The anatomy of a DQG certificate for the H₉⁻ grid at 1.3 Å, (10e, 9o)

The 9 protons form a 3 × 3 square grid, numbered row by row, with the spacing 1.3 Å. H is the Coulomb Hamiltonian of 10 electrons in the 9 natural orbitals of a ¹Ag CASSCF/cc-pVDZ solution. This finite model is defined by its integrals in double precision, and its lower bounds say nothing about the continuum.

Orbitals (D2h labels; main atomic weights):
1 (ag): σ; H2/H4/H6/H8 1s 50%, H1/H3/H7/H9 1s 29%
2 (b₁u): σ; H1/H3/H7/H9 1s 50%, H4/H6 1s 50%
3 (b₂u): σ; H1/H3/H7/H9 1s 50%, H2/H8 1s 50%
4 (b₃g): nonbonding; H1/H3/H7/H9 1s 97%
5 (ag): nonbonding; H5 1s 54%, H1/H3/H7/H9 1s 42%
6 (ag): nonbonding; H2/H4/H6/H8 1s 96%
7 (b₁u): σ*; H4/H6 1s 49%, H1/H3/H7/H9 1s 49%
8 (b₂u): σ*; H2/H8 1s 49%, H1/H3/H7/H9 1s 49%
9 (ag): σ*; H2/H4/H6/H8 1s 49%, H1/H3/H7/H9 1s 26%

The determinant Φ with occupations |222220000⟩ lies at −4.5298 hartree. E is H's lowest singlet eigenvalue, in millihartree (mEh) from there, and −E will be called the correlation energy. Which spin and symmetry blocks of the D, Q and G conditions carry the lower bound, and which squares hold its slack?

Energy bounds are rounded outwards (lower ones down, upper ones up). The gaps and percentages that follow come from the printed numbers, except the channels' shares in Φ and Ψ, which are rounded to add up to 100%.

⟨H⟩ is linear in the one- and two-electron density matrices (the moments), so its minimum under conditions that every state obeys is a lower bound, here certified in interval arithmetic. The minimizing moments are called the optimum. With annihilators a, occupations n = a†a and their total N, ⟨B†B⟩ ≥ 0 for any linear combination B of monomials aa (D), a†a† (Q) or a†a (G). For aaa (T1) or a†aa (T2), the three-electron terms cancel in ⟨B†B + BB†⟩ ≥ 0. T2′ is ⟨B†B + CC†⟩ ≥ 0, where C is of type a†aa and B adds single annihilators to it. The moments are spin-invariant, and obey the sum rules ⟨X(N − 10)⟩ = ⟨XS_z⟩ = 0 for X = 1 or a†a. So the 10 electrons form 15 singlet and 30 triplet pairs, and the 8 holes 10 and 18. The singlet operators are P(p,q) = (a_p↑a_q↓ + a_q↑a_p↓)/√2, P(p,p) = a_p↑a_p↓ and C(p,q) = (a†_p↑a_q↑ + a†_p↓a_q↓)/√2, and the triplets are represented by R(p,q) = a_p↑a_q↑ and M(p,q) = a†_p↑a_q↓. Each condition thus splits into a singlet and a triplet channel, which are matrices with a row for each operator.

Full CI (1,380 ¹Ag functions) gives a state Ψ with the leading weights |222211000⟩ 0.853, |221211010⟩ 0.025, |212211100⟩ 0.025, |122211001⟩ 0.015, |222101110⟩ 0.0090, |222110110⟩ 0.0071 and occupations 1.966, 1.943, 1.943, 1.936, 0.997, 0.995, 0.092, 0.092, 0.037. Φ has little weight in it, so the correlation energy here includes a change of configuration. Another singlet lies only about 59 mEh higher, so an optimum may resemble a mixture of states more than Ψ. Ψ proves E ≤ −177.05 and is numerically exact, so a lower bound's gap to that is its own slack. DQG gives E ≥ −235.6 in 0.1 s, a gap of 58.55 mEh, or 33% of the correlation energy.

The multipliers found write H − L = Σ w B†B, with L the bound and w ≥ 0 in mEh, up to the sum rules and the spin average. So in Φ the squares add up to −L = 235.6 mEh. These are the largest, with the leading terms of each normalized B (all such details are uncertified).
block | terms of B that annihilate Φ | its other terms | w | ⟨B†B⟩ in Φ | product
G singlet B₂u | 0.48 C(8,9) − 0.37 C(6,8) − 0.35 C(4,7) + … | 0.14 C(6,3) − 0.10 C(7,4) + 0.08 C(8,5) − 0.03 C(9,3) − 0.02 C(8,1) | 717 | 0.036 | 25.8
G singlet B₁u | 0.48 C(7,9) + 0.37 C(6,7) − 0.35 C(4,8) + … | −0.14 C(6,2) − 0.10 C(8,4) + 0.08 C(7,5) − 0.03 C(9,2) − 0.02 C(7,1) | 717 | 0.036 | 25.8
Q singlet Ag | 0.52 P†(1,1) + 0.44 P†(2,2) + 0.44 P†(3,3) + … | 0.25 P†(6,6) + 0.12 P†(7,7) + 0.12 P†(8,8) + 0.07 P†(9,9) | 262 | 0.097 | 25.4
G singlet Ag | 0.65 C(5,9) + 0.44 C(1,5) − 0.27 C(1,9) + … | −0.22 C(5,5) + 0.18 C(4,4) + 0.15 C(9,5) − 0.14 C(1,1) + 0.05 C(7,2) + … | 331 | 0.066 | 21.8
That is 42% of the sum.

In Ψ they add up to the gap, and the bound would be exact if every B annihilated Ψ. These are the largest there.
block | terms of B that annihilate Φ | its other terms | w | ⟨B†B⟩ in Ψ | product
G singlet B₁u | 0.48 C(7,9) + 0.37 C(6,7) − 0.35 C(4,8) + … | −0.14 C(6,2) − 0.10 C(8,4) + 0.08 C(7,5) − 0.03 C(9,2) − 0.02 C(7,1) | 717 | 0.0069 | 4.95
G singlet B₂u | 0.48 C(8,9) − 0.37 C(6,8) − 0.35 C(4,7) + … | 0.14 C(6,3) − 0.10 C(7,4) + 0.08 C(8,5) − 0.03 C(9,3) − 0.02 C(8,1) | 717 | 0.0069 | 4.95
G singlet Ag | 0.65 C(5,9) + 0.44 C(1,5) − 0.27 C(1,9) + … | −0.22 C(5,5) + 0.18 C(4,4) + 0.15 C(9,5) − 0.14 C(1,1) + 0.05 C(7,2) + … | 331 | 0.0081 | 2.68
G singlet Ag | 0.61 C(6,9) − 0.42 C(2,7) + 0.42 C(3,8) + … | −0.14 C(6,1) + 0.12 C(2,2) − 0.12 C(3,3) − 0.08 C(7,2) + 0.08 C(8,3) + … | 313 | 0.0068 | 2.13
That is 25% of the sum.

Each channel's share of those two sums, over all its squares before rounding, and the bound without it:
channel | rows | in Φ | in Ψ | E ≥ without it | factor on the gap
D singlet | 45 | 16% | 10% | −240.5 | ×1.08
D triplet | 36 | < 1% | 4% | −236.0 | ×1.01
Q singlet | 45 | 30% | 16% | −255.2 | ×1.33
Q triplet | 36 | < 1% | 4% | −236.5 | ×1.02
G singlet | 81 | 42% | 41% | −806 | ×10.7
G triplet | 81 | 12% | 25% | −248.2 | ×1.22

Without the G singlet, the optimum violates G, for example on orbitals 4, 6 [nonbonding] and 7, 8, 9 [σ*]. Take B₁ = a†₇↑a₆↑, B₂ = a†₄↑a₈↑ and B₃ = a†₇↓a₉↓.
rounded mean of | Ψ | optimum
B₁†B₁ = n₆↑(1−n₇↑) = n₆↑ − n₆↑n₇↑ | 0.481 | 0.294
B₂†B₂ = (1−n₄↑)n₈↑ = n₈↑ − n₄↑n₈↑ | 0.016 | 0.183
B₃†B₃ = (1−n₇↓)n₉↓ = n₉↓ − n₇↓n₉↓ | 0.018 | 0.042
B₁†B₂ = a†₆↑a₇↑a†₄↑a₈↑ = −a†₄↑a†₆↑a₈↑a₇↑ | 0.036 | 0.213
B₁†B₃ = a†₆↑a₇↑a†₇↓a₉↓ = a†₆↑a†₇↓a₉↓a₇↑ | 0.003 | −0.123
B₂†B₃ = a†₈↑a₄↑a†₇↓a₉↓ = −a†₇↓a†₈↑a₉↓a₄↑ | 0.000 | 0.056
For B = B₁ − B₂ + B₃, the last column gives ⟨B†B⟩ = 0.294 + 0.183 + 0.042 − 2×0.213 − 2×0.123 − 2×0.056 = −0.265, against 0.449 in Ψ.

Without the Q singlet, the optimum violates Q, for example on orbitals 4, 5 [nonbonding]. Take B₁ = a†₄↑a†₄↓ and B₂ = a†₅↑a†₅↓.
rounded mean of | Ψ | optimum
B₁†B₁ = (1−n₄↑)(1−n₄↓) = 1 − n₄↑ − n₄↓ + n₄↑n₄↓ | 0.015 | 0.014
B₂†B₂ = (1−n₅↑)(1−n₅↓) = 1 − n₅↑ − n₅↓ + n₅↑n₅↓ | 0.013 | −0.006
B₁†B₂ = a₄↓a₄↑a†₅↑a†₅↓ = a†₅↑a†₅↓a₄↓a₄↑ | 0.000 | −0.110
The last column's −0.006 for B₂ is already impossible, and the cross term makes it worse. For B = B₁ + B₂, ⟨B†B⟩ = 0.014 − 0.006 − 2×0.110 = −0.212, against 0.028 in Ψ.

Without the G triplet, the optimum violates G, for example on orbitals 6 [nonbonding] and 7, 9 [σ*]. Take B₁ = a†₆↑a₇↓ and B₂ = a†₇↑a₉↓.
rounded mean of | Ψ | optimum
B₁†B₁ = (1−n₆↑)n₇↓ = n₇↓ − n₆↑n₇↓ | 0.0202 | 0.0273
B₂†B₂ = (1−n₇↑)n₉↓ = n₉↓ − n₇↑n₉↓ | 0.0148 | 0.0003
B₁†B₂ = a†₇↓a₆↑a†₇↑a₉↓ = −a†₇↑a†₇↓a₉↓a₆↑ | −0.0029 | −0.0112
In the last column the cross term's size exceeds the Cauchy–Schwarz limit √(0.0273×0.0003) = 0.0029. For B = B₁ + 2B₂, ⟨B†B⟩ = 0.0273 + 4×0.0003 − 4×0.0112 = −0.0163, against 0.0678 in Ψ.

Without the D singlet, the optimum violates D, for example on orbitals 6 [nonbonding] and 7 [σ*]. Take B₁ = a₇↓a₇↑ and B₂ = a₆↓a₆↑.
rounded mean of | Ψ | optimum
B₁†B₁ = n₇↑n₇↓ | 0.015 | 0.042
B₂†B₂ = n₆↑n₆↓ | 0.007 | 0.039
B₁†B₂ = a†₇↑a†₇↓a₆↓a₆↑ | −0.001 | −0.062
In the last column the cross term's size exceeds the Cauchy–Schwarz limit √(0.042×0.039) = 0.040. For B = B₁ + B₂, ⟨B†B⟩ = 0.042 + 0.039 − 2×0.062 = −0.043, against 0.020 in Ψ.

Dropping a single symmetry block of G gives these lower bounds, and factors on the gap.
symmetry | rows | singlet | triplet
Ag | 25 | −305.8 (×2.20) | −241.3 (×1.10)
B₃g | 16 | −245.0 (×1.16) | −237.1 (×1.03)
B₁u | 20 | −505 (×5.60) | −240.7 (×1.09)
B₂u | 20 | −505 (×5.60) | −240.7 (×1.09)

Adding three-index channels to DQG, one at a time:
added | rows | E ≥ | gap closed | seconds
T1 doublet | 240 | −206.6 | 50% | 0.3
T1 quartet | 84 | −224.2 | 19% | 0.2
T2′ doublet | 738 | −182.14 | 91% | 2.2
T2′ quartet | 324 | −211.1 | 42% | 0.4
all four | 1386 | −182.13 | 91% | 3.0